Four spins coupled to one boson mode

X and Z are Pauli matrices, a string is a product of them, and a annihilates a boson. Enclose the lowest eigenvalue E₀ of
  (a) H = −2Z₁Z₄ − Z₂Z₄ − 3X₁ − 4X₂ − X₃ − 2X₄ + 4a†a + (a + a†)(Z₁ + 2Z₃ + 2Z₄)
  (b) H = −2Z₁Z₄ + Z₂Z₄ − 4X₁ − 4X₂ − 2X₃ − 4X₄ + 2a†a + (a + a†)(Z₁ + 2Z₃ + 2Z₄)
  (c) H = −2Z₁Z₄ − 2Z₂Z₄ − 3X₁ − 3X₂ − 3X₃ − X₄ + a†a + (a + a†)(Z₁ + Z₃ + 2Z₄)
  (d) H = −2Z₁Z₄ − Z₂Z₄ − 4X₁ − 4X₂ − 4X₃ − X₄ + 4a†a + (a + a†)(2Z₁ + Z₃ + Z₄)

Bounds are rounded outwards (lower ones down, upper ones up). Percentages come from the rounded numbers as printed.

(a) A mode of frequency ω that couples to a spin operator Q has ωa†a + (a + a†)Q = ω(a + Q/ω)†(a + Q/ω) − Q²/ω. The first term is nonnegative, and is dropped. Here Q²/ω is
  (Z₁ + 2Z₃ + 2Z₄)²/4 = 9/4 + Z₁Z₃ + Z₁Z₄ + 2Z₃Z₄, for a
so H ≥ −9/4 + K, with K = −3Z₁Z₄ − Z₂Z₄ − 3X₁ − 4X₂ − X₃ − 2X₄ − Z₁Z₃ − 2Z₃Z₄. On any set of mutually anticommuting strings P, Σ⟨P⟩² ≤ 1, because the operator Σ⟨P⟩P has the mean Σ⟨P⟩² and squares to that same number. These inequalities can be added with weights. The weighted sets
  1 × {X₁, Z₁Z₃}
  2 × {Z₁Z₄, X₁}
  1 × {Z₁Z₄, X₄}
  3 × {Z₂Z₄, X₂}
  1 × {X₃, Z₃Z₄}
  1 × {X₄, Z₃Z₄}
add up to 3⟨Z₁Z₄⟩² + 3⟨Z₂Z₄⟩² + 3⟨X₁⟩² + 3⟨X₂⟩² + ⟨X₃⟩² + 2⟨X₄⟩² + ⟨Z₁Z₃⟩² + 2⟨Z₃Z₄⟩² ≤ 9. By Cauchy–Schwarz, with each squared coupling divided by its coefficient in that sum,
  ⟨K⟩² ≤ 9·(9/3 + 1/3 + 9/3 + 16/3 + 1 + 4/2 + 1 + 4/2) = 159,
so E₀ ≥ −9/4 − √159 ≥ −14.8596.

For an upper bound, give the spins (⟨Z⟩, ⟨X⟩) = (0.8, 0.6), (0.28, 0.96), (0.96, 0.28), (0.96, 0.28), so that ⟨Q⟩ is 4.64 for a. A coherent state with a = −⟨Q⟩/ω adds −⟨Q⟩²/ω, and ⟨H⟩ = −2·0.8·0.96 − 0.28·0.96 − 3·0.6 − 4·0.96 − 0.28 − 2·0.28 − 0.25·21.5296 = −13.6672.

Hence −14.8596 ≤ E₀ ≤ −13.6672, a gap of 8.7% of the trial energy's depth below the mean over all spin states with no bosons (at 0). Numerically (uncertified) E₀ ≈ −13.8456, so the lower bound has 85% of the slack.

(b) Here Q²/ω is
  (Z₁ + 2Z₃ + 2Z₄)²/2 = 9/2 + 2Z₁Z₃ + 2Z₁Z₄ + 4Z₃Z₄, for a
so H ≥ −9/2 + K, with K = −4Z₁Z₄ + Z₂Z₄ − 4X₁ − 4X₂ − 2X₃ − 4X₄ − 2Z₁Z₃ − 4Z₃Z₄. The weighted sets
  2 × {X₁, Z₁Z₃}
  2 × {Z₁Z₄, X₁}
  2 × {Z₁Z₄, X₄}
  3 × {Z₂Z₄, X₂}
  2 × {X₃, Z₃Z₄}
  2 × {X₄, Z₃Z₄}
add up to 4⟨Z₁Z₄⟩² + 3⟨Z₂Z₄⟩² + 4⟨X₁⟩² + 3⟨X₂⟩² + 2⟨X₃⟩² + 4⟨X₄⟩² + 2⟨Z₁Z₃⟩² + 4⟨Z₃Z₄⟩² ≤ 13. By Cauchy–Schwarz,
  ⟨K⟩² ≤ 13·(16/4 + 1/3 + 16/4 + 16/3 + 4/2 + 16/4 + 4/2 + 16/4) = 1001/3,
so E₀ ≥ −22.7666.

For an upper bound, give the spins (⟨Z⟩, ⟨X⟩) = (0.8, 0.6), (−0.28, 0.96), (0.96, 0.28), (0.96, 0.28), so that ⟨Q⟩ is 4.64 for a. Then ⟨H⟩ = −2·0.8·0.96 + (−0.28)·0.96 − 4·0.6 − 4·0.96 − 2·0.28 − 4·0.28 − 0.5·21.5296 = −20.4896.

Hence −22.7666 ≤ E₀ ≤ −20.4896, a gap of 11% of the trial energy's depth below the mean over all spin states with no bosons (at 0). Numerically E₀ ≈ −20.6319, so the lower bound has 94% of the slack.

(c) Here Q²/ω is
  (Z₁ + Z₃ + 2Z₄)²/1 = 6 + 2Z₁Z₃ + 4Z₁Z₄ + 4Z₃Z₄, for a
so H ≥ −6 + K, with K = −6Z₁Z₄ − 2Z₂Z₄ − 3X₁ − 3X₂ − 3X₃ − X₄ − 2Z₁Z₃ − 4Z₃Z₄. The weighted sets
  1 × {X₁, Z₁Z₃}
  1 × {X₃, Z₁Z₃}
  4 × {Z₁Z₄, X₁}
  2 × {Z₁Z₄, X₄}
  3 × {Z₂Z₄, X₂}
  4 × {X₃, Z₃Z₄}
add up to 6⟨Z₁Z₄⟩² + 3⟨Z₂Z₄⟩² + 5⟨X₁⟩² + 3⟨X₂⟩² + 5⟨X₃⟩² + 2⟨X₄⟩² + 2⟨Z₁Z₃⟩² + 4⟨Z₃Z₄⟩² ≤ 15. By Cauchy–Schwarz,
  ⟨K⟩² ≤ 15·(36/6 + 4/3 + 9/5 + 9/3 + 9/5 + 1/2 + 4/2 + 16/4) = 613/2,
so E₀ ≥ −6 − √1226/2 ≥ −23.5072.

For an upper bound, give the spins (⟨Z⟩, ⟨X⟩) = (0.96, 0.28), (0.6, 0.8), (0.96, 0.28), (1, 0), so that ⟨Q⟩ is 3.92 for a. Then ⟨H⟩ = −2·0.96 − 2·0.6 − 3·0.28 − 3·0.8 − 3·0.28 − 15.3664 = −22.5664.

Hence −23.5072 ≤ E₀ ≤ −22.5664, a gap of 4.2% of the trial energy's depth below the mean over all spin states with no bosons (at 0). Numerically E₀ ≈ −22.6410, so the lower bound has 92% of the slack.

(d) Here Q²/ω is
  (2Z₁ + Z₃ + Z₄)²/4 = 3/2 + Z₁Z₃ + Z₁Z₄ + (1/2)Z₃Z₄, for a
so H ≥ −3/2 + K, with K = −3Z₁Z₄ − Z₂Z₄ − 4X₁ − 4X₂ − 4X₃ − X₄ − Z₁Z₃ − (1/2)Z₃Z₄. The weighted sets
  5 × {X₃, Z₁Z₃}
  8 × {Z₁Z₄, X₁}
  2 × {Z₁Z₄, X₄}
  7 × {Z₂Z₄, X₂}
  2 × {X₃, Z₃Z₄}
add up to 10⟨Z₁Z₄⟩² + 7⟨Z₂Z₄⟩² + 8⟨X₁⟩² + 7⟨X₂⟩² + 7⟨X₃⟩² + 2⟨X₄⟩² + 5⟨Z₁Z₃⟩² + 2⟨Z₃Z₄⟩² ≤ 24. By Cauchy–Schwarz,
  ⟨K⟩² ≤ 24·(9/10 + 1/7 + 16/8 + 16/7 + 16/7 + 1/2 + 1/5 + (1/4)/2) = 7089/35,
so E₀ ≥ −15.7318.

For an upper bound, give the spins (⟨Z⟩, ⟨X⟩) = (0.8, 0.6), (0.28, 0.96), (0.28, 0.96), (0.96, 0.28), so that ⟨Q⟩ is 2.84 for a. Then ⟨H⟩ = −2·0.8·0.96 − 0.28·0.96 − 4·0.6 − 4·0.96 − 4·0.96 − 0.28 − 0.25·8.0656 = −14.1812.

Hence −15.7318 ≤ E₀ ≤ −14.1812, a gap of 11% of the trial energy's depth below the mean over all spin states with no bosons (at 0). Numerically E₀ ≈ −14.7535, so the lower bound has 63% of the slack.